Si–H stretches of (dichloromethyl)silane with 2 quanta

In (dichloromethyl)silane (SMILES [SiH3]C(Cl)Cl), take 3 Si–H bonds that share their Si atom, namely those of the SiH₃ group, and no other motion. With Δrᵢ a bond's extension and Morse parameters a = (1.45, 1.46, 1.46) Å⁻¹, let xᵢ = aᵢΔrᵢ ∈ ℝ, pᵢ = −i∂/∂xᵢ and yᵢ = 1 − exp(−xᵢ). Masses, angles and B3LYP/def2-SVP force constants, rounded, give in cm⁻¹

H = 36.4p₁² + 36.9(p₂² + p₃²) − 0.9(p₁p₂ + p₁p₃) − 0.88p₂p₃ + 35400y₁² + 34200(y₂² + y₃²) + 550(y₁y₂ + y₁y₃) + 580y₂y₃.

With eigenvalues E₀ ≤ E₁ ≤ … counted by multiplicity, enclose the cluster E₄ to E₉, in which the bonds share 2 quanta. All claims are about this model, not about experiment.

Bounds, including derived ones and the highest Ritz value, are rounded outwards (lower ones down, upper ones up), and the fraction paid for each cross term is rounded up. Percentages come from the printed numbers.

Uncoupled, the Morse levels are 2270.295(v + ½) − 36.4(v + ½)² for bond 1 and 2246.758(v + ½) − 36.9(v + ½)² for bonds 2, 3. In products of those states the cluster's diagonal energies are 7678.2 for |200⟩; 7727.0 for |110⟩, |101⟩; 7628.1 for |020⟩, |002⟩; 7702.5 for |011⟩. Moving one quantum gives elements such as ⟨200|H|110⟩ = −6.5, ⟨110|H|101⟩ = −3.7, ⟨110|H|011⟩ = −4.7 and ⟨020|H|011⟩ = −5.1; for harmonic bonds 1 and 2 with a single quantum it would be −0.45·30.81 + 275/30.81 = −4.9, where 30.81 is the geometric mean of √(35400/36.4) and √(34200/36.9). The eigenvalues of this block are the usual local-mode estimate, and are not bounds.

To count levels, pay for each cross term out of its two squares (2|ab| ≤ a² + b²). That leaves (0.974, 0.975, 0.975) of the pᵢ² terms and (0.984, 0.983, 0.983) of the yᵢ² terms, so H is at least a sum of Morse oscillators with levels 2222.590(v + ½) − 35.4536(v + ½)² for bond 1 and 2199.557(v + ½) − 35.9775(v + ½)² for bonds 2, 3. It gives E₄ ≥ 7467.2, which is 159 too low. But it has just 10 states with at most 2 quanta, and the lowest of the others, |003⟩, proves E₁₀ ≥ 9450.9.

That is 1720 above the highest Ritz value in those 10 products, 7731.12, so Temple's inequality, with that Ritz vector's variance, gives E₉ ≥ 7729.40. For the other levels it would divide by spacings inside the cluster. Lehmann's method needs only the outer gap: if (H − λ)(H − 9450.9) is negative on a j-dimensional space, then E_(10−j) > λ. The table gives the distance between Lehmann's and Ritz's bounds before rounding (but with their floating-point margins), for three levels and for the widest in the cluster, which is also given relative to the cluster's spread of 105.

quanta in the basis | functions | E₀ | E₄ | E₉ | widest | widest/spread | time
≤ 2 | 10 | 0.017 | 2.1 | 1.7 | 2.5 | 2.4% | 50 ms
≤ 4 | 35 | 7.7×10⁻⁵ | 0.21 | 0.16 | 0.21 | 0.20% | 80 ms
≤ 6 | 84 | 7.8×10⁻⁷ | 0.0018 | 0.0015 | 0.0018 | 0.0017% | 100 ms
≤ 8 | 165 | 9.4×10⁻⁸ | 2.8×10⁻⁵ | 2.0×10⁻⁵ | 2.8×10⁻⁵ | 2.7×10⁻⁵% | 400 ms

The best enclosures are 3354.45406 ≤ E₀ ≤ 3354.45407 and the following. The last column is the Ritz state's weight on products with all quanta in one bond, uncertified.

level | enclosure | block's eigenvalue | which is | weight
E₄ | [7625.89461, 7625.89465] | 7626.781 | too high | 0.98
E₅ | [7627.00712, 7627.00716] | 7627.835 | too high | 1.00
E₆ | [7675.46900, 7675.46904] | 7676.365 | too high | 0.96
E₇ | [7701.00407, 7701.00410] | 7701.826 | too high | 0.02
E₈ | [7726.31248, 7726.31252] | 7727.063 | too high | 0.04
E₉ | [7730.42300, 7730.42303] | 7731.102 | too high | 0.004

The same calculation encloses the lower clusters. The lowest 3 levels of a cluster span [31.413, 31.414] with 1 quantum and [49.574, 49.575] with 2. So for these Si–H bonds the span provably grows from 1 to 2 quanta.

Gaps and ratios use the printed bounds unless stated. Intermediate decimals and uncertified values are each rounded from full precision.